An electron in a layer with an electric field: hypervirial bounds

In effective atomic units, H = −½ d²/dz² + 0.1z acts in the 1D continuum region 0 < z < 6, with ψ = 0 on both walls. The electric force is 0.1, towards the left wall. Use moments of the density to locate E, the lowest level, and its force on the wall at z = R = 6, meaning −∂E/∂R at fixed potential.

Bounds, including intermediate ones, are rounded outwards (lower ones down, upper ones up), and the e at which the search starts is rounded down. Gaps come from the printed numbers.

With z = 6x and e = 72E, u = ψ obeys −u″ + Qu = eu, where Q = (216/5)x. Let ∫u² dx = 1 and w = u′(1)². For g(0) = 0, the commutator with g∂ + ∂g gives ⟨Dg⟩ = g(1)w, where Dg = ½g‴ + 2(e − Q)g′ − Q′g. So
  g = x: w = 2e − (648/5)⟨x⟩
  g = x²: w = 4e⟨x⟩ − 216⟨x²⟩
  g = x³: w = 6e⟨x²⟩ + 3 − (1512/5)⟨x³⟩
  g = x⁴: w = 8e⟨x³⟩ + 12⟨x⟩ − (1944/5)⟨x⁴⟩
  g = x⁵: w = 10e⟨x⁴⟩ + 30⟨x²⟩ − (2376/5)⟨x⁵⟩
  g = x⁶: w = 12e⟨x⁵⟩ + 60⟨x³⟩ − (2808/5)⟨x⁶⟩
  g = x⁷: w = 14e⟨x⁶⟩ + 105⟨x⁴⟩ − 648⟨x⁷⟩
If Dg > 0 inside and g(1) ≤ 0, the two sides have opposite signs, so no level has that e. Dg is linear in e, so checking two energies excludes all between. The windows below are placed knowing the levels, from local-energy bounds.

Since 0.1z ≥ 0, and the lowest level without it is at least 0.137, E ≥ 0.1370. The search therefore starts at e = 9.

g = 3x − 13x² + 8x³ has g(1) = −2 and
  Dg = e(6 − 52x + 48x²) + 24 − (1944/5)x + 2808x² − (12096/5)x³.
At e = 9 that is 78 − (4284/5)x + 3240x² − (12096/5)x³, which stays above 13 on 0 < x < 1, coming closest near x = 0.16.
At e = 15 that is 114 − (5844/5)x + 3528x² − (12096/5)x³, which stays above 1.7 on 0 < x < 1, coming closest near x = 0.21.
This excludes 9 ≤ e ≤ 15.

g = 2x − 11x² + 17x³ − 9x⁴ has g(1) = −1 and
  Dg = e(4 − 44x + 102x² − 72x³) + 51 − (1836/5)x + 2376x² − (25704/5)x³ + (17496/5)x⁴.
At e = 15 that is 111 − (5136/5)x + 3906x² − (31104/5)x³ + (17496/5)x⁴, which stays above 9.7 on 0 < x < 1, coming closest near x = 0.64.
At e = 22 that is 139 − (6676/5)x + 4620x² − (33624/5)x³ + (17496/5)x⁴, which stays above 0.84 on 0 < x < 1, coming closest near x = 0.66.
This excludes 15 ≤ e ≤ 22.

g = 2x − 3x² − 28x³ + 86x⁴ − 90x⁵ + 33x⁶ has g(1) = 0 and
  Dg = e(4 − 12x − 168x² + 688x³ − 900x⁴ + 396x⁵) − 84 + (3864/5)x − 2052x² + (52236/5)x³ − (167184/5)x⁴ + 42768x⁵ − (92664/5)x⁶.
At e = 22 that is 4 + (2544/5)x − 5748x² + (127916/5)x³ − (266184/5)x⁴ + 51480x⁵ − (92664/5)x⁶, which stays above 3.9 on 0 < x < 1, coming closest near x = 0.
At e = 26 that is 20 + (2304/5)x − 6420x² + (141676/5)x³ − (284184/5)x⁴ + 53064x⁵ − (92664/5)x⁶, which stays above 0.54 on 0 < x < 1, coming closest near x = 0.30.
This excludes 22 ≤ e ≤ 26.

g = x − 53x² + 342x³ − 843x⁴ + 996x⁵ − 573x⁶ + 130x⁷ has g(1) = 0 and
  Dg = e(2 − 212x + 2052x² − 6744x³ + 9960x⁴ − 6876x⁵ + 1820x⁶) + 1026 − (51228/5)x + 41328x² − (689004/5)x³ + (1707042/5)x⁴ − (2366496/5)x⁵ + (1608984/5)x⁶ − 84240x⁷.
At e = 39 that is 1104 − (92568/5)x + 121356x² − (2004084/5)x³ + (3649242/5)x⁴ − (3707316/5)x⁵ + (1963884/5)x⁶ − 84240x⁷, which stays above 3.3 on 0 < x < 1, coming closest near x = 0.19.
At e = 42 that is 1110 − (95748/5)x + 127512x² − (2105244/5)x³ + (3798642/5)x⁴ − (3810456/5)x⁵ + (1991184/5)x⁶ − 84240x⁷, which stays above 0.54 on 0 < x < 1, coming closest near x = 0.60.
This excludes 39 ≤ e ≤ 42.

Local-energy bounds show that the lowest level is the only one between e = 26 and 39, with the next Δ ≈ 32.1 higher. For each degree of g, linear programs extend chains of excluded windows inwards from those two values until the steps become small, each aimed part of the way to the known level and checked exactly. On what is left, any g with g(1) = 1 puts w between the extremes of Dg.
degree | new windows | e ≥ | e ≤ | gap/Δ | w ≥ | w ≤ | seconds
4 | 0 | 26 | 39 | 0.40 | 0 | 18 | 0.05
6 | 1 | 26 | 39 | 0.40 | 0 | 16 | 0.08
8 | 11 | 27.2 | 31.0 | 0.12 | 3.5 | 6.9 | 0.2
10 | 14 | 29.40 | 29.63 | 0.0072 | 5.58 | 5.76 | 0.4
12 | 11 | 29.485 | 29.501 | 5.0e-4 | 5.6495 | 5.6591 | 0.4
14 | 11 | 29.4910 | 29.4941 | 9.7e-5 | 5.6529 | 5.6555 | 0.6
The best of these give 0.409597 ≤ E ≤ 0.409641, and the force w/(2R³) = w/432 lies between 0.0130854 and 0.0130915.

The eigenfunction has e ≈ 29.493, ⟨x⟩ ≈ 0.41151 and ⟨x²⟩ ≈ 0.19857 (uncertified), so the first relation reads w ≈ 58.986 − 53.332 ≈ 5.65.